Stability against breakup of charges (−3, +3, +4, −3) of masses (10, 3, 1, 1) in a plane

Four point charges move in a continuous plane, with H = Σ pᵢ²/2mᵢ + Σᵢ<ⱼ qᵢqⱼ/rᵢⱼ and ħ = 1. Particles 1 to 4 have charges −3, +3, +4, −3 and masses 10, 3, 1, 1. E is the bottom of the spectrum, at zero total momentum. Labels such as 12 name groups of particles. Is there a bound state, and by how much?

All bounds are rounded outwards (lower ones down, upper ones up), with T and the required −V rounded up. Percentages come from the printed numbers and, except the first trial function's, are rounded down.

By the HVZ theorem the continuum starts at the lowest breakup into two fragments. A trial energy proves binding only against lower bounds on those. A fragment with no attraction counts as 0, and a pair with attraction −g/r and ν = 1/mᵢ + 1/mⱼ has −2g²/ν. Triples are bounded below by a verified local energy (Barta) or by their pairs. Upper bounds come from Gaussians or from their own breakups. Rounded outwards:
12: g = 9, ν = 13/30, energy [−373.85, −373.84]
13: g = 12, ν = 1.1, energy [−261.82, −261.81]
24: g = 9, ν = 4/3, energy −121.5
34: g = 12, ν = 2, energy −144
123: [−375.76, −374.26], at least 0.10% below its pair 12
124: [−374.79, −373.84], not shown to be below its pair 12
134: [−288.52, −286.95], at least 9.5% below its pair 13
234: [−144.45, −144.00], not shown to be below its pair 34

The breakups are:
fragments | their charges | energy
12 + 34 | 0, +1 | [−517.85, −517.84]
13 + 24 | +1, 0 | [−383.32, −383.31]
123 + 4 | +4, −3 | [−375.76, −374.26]
124 + 3 | −3, +4 | [−374.79, −373.84]
134 + 2 | −2, +3 | [−288.52, −286.95]
234 + 1 | +4, −3 | [−144.45, −144.00]
14 + 23 | −6, +7 | 0
The lowest is 12 + 34.

A first trial function is exp(−Σ aᵢⱼrᵢⱼ²), with a₁₂ = 680, a₁₃ = 1.3, a₂₄ = 0.48, a₃₄ = 56 and the rest zero. Its kinetic energy is Σaν ≈ (680 × 13/30 + 1.3 × 1.1 + 0.48 × 4/3 + 56 × 2) ≈ 409. Each ⟨1/r⟩ is √(2π/Ω), where Ω is the pair's resistance in a network of conductances aᵢⱼ: Ω₁₂ = 0.001470, Ω₁₃ = 0.5632, Ω₁₄ = 0.5714, Ω₂₃ = 0.5639, Ω₂₄ = 0.5720, Ω₃₄ = 0.01775. The potential energy is −9 × 65.38 − 12 × 3.340 + 9 × 3.316 + 12 × 3.338 − 9 × 3.314 − 12 × 18.81 ≈ −814. The total, about −405, is 22% short of −517.85.

Sums of such Gaussians, with every aᵢⱼ locally optimized as a random search adds terms, under a growing cap on their widths, give in ball arithmetic the upper bounds U. Margins are relative, and rounded down.
Gaussians | U | margin below −517.85 | seconds
1 | −406 | −21.6% | 0.05
3 | −490 | −5.38% | 0.2
8 | −514 | −0.744% | 0.4
20 | −517.67 | −0.0348% | 1.2
60 | −522.60 | 0.917% | 2.5
200 | −523.12 | 1.01% | 9.7

U first passes −517.85 with 60 Gaussians. The system is bound, by at least 5.27. A separate splitting of H into triples gives E ≥ −589.9, so the binding energy is at most 72.1.

In the last trial state (⟨1/r⟩ is rounded so as to raise the energy, and ⟨r⟩ is uncertified):
pairs | qᵢqⱼ | ⟨1/r⟩ | ⟨r⟩ | ⟨r⟩ of the pair alone
12 | −9 | 79.087 | 0.0262 | 0.0241
13 | −12 | 15.093 | 0.159 | 0.0458
14 | +9 | 11.456 | 0.165 | –
23 | +12 | 11.830 | 0.163 | –
24 | −9 | 12.609 | 0.165 | 0.0741
34 | −12 | 23.742 | 0.0833 | 0.0833
Its potential energy is thus V ≤ −1046.2, and its kinetic energy is found to be T ≤ 827.71/m₁ + 799.70/m₂ + 94.010/m₃ + 79.784/m₄. For other masses the same state, best dilated, gives E ≤ −V²/(4T). That proves binding if it's below each breakup whose fragments don't have opposite charges, since a 1/r tail binds any that do. For example:
change | T | E ≤ | those breakups ≥ | verdict
m₁ × 0.8 | 543.83 | −503.1 | −497.5 (12 + 34) | bound
m₁ × 1.25 | 506.58 | −540.1 | −536.0 (12 + 34) | bound
m₂ × 0.8 | 589.78 | −463.9 | −457.6 (12 + 34) | bound
m₂ × 1.25 | 469.82 | −582.4 | −585.9 (12 + 34) | undecided
m₃ × 0.8 | 546.64 | −500.5 | −501.9 (12 + 34) | undecided
m₃ × 1.25 | 504.33 | −542.5 | −533.9 (12 + 34) | bound
m₄ × 0.8 | 543.08 | −503.8 | −501.9 (12 + 34) | bound
m₄ × 1.25 | 507.18 | −539.5 | −533.9 (12 + 34) | bound
At the original masses it's enough that −V ≥ 1041.0 > √(4 × 523.14 × 517.85). The repulsions add up to at most 245.1 and can only raise thresholds, so they could all be 2.1% stronger.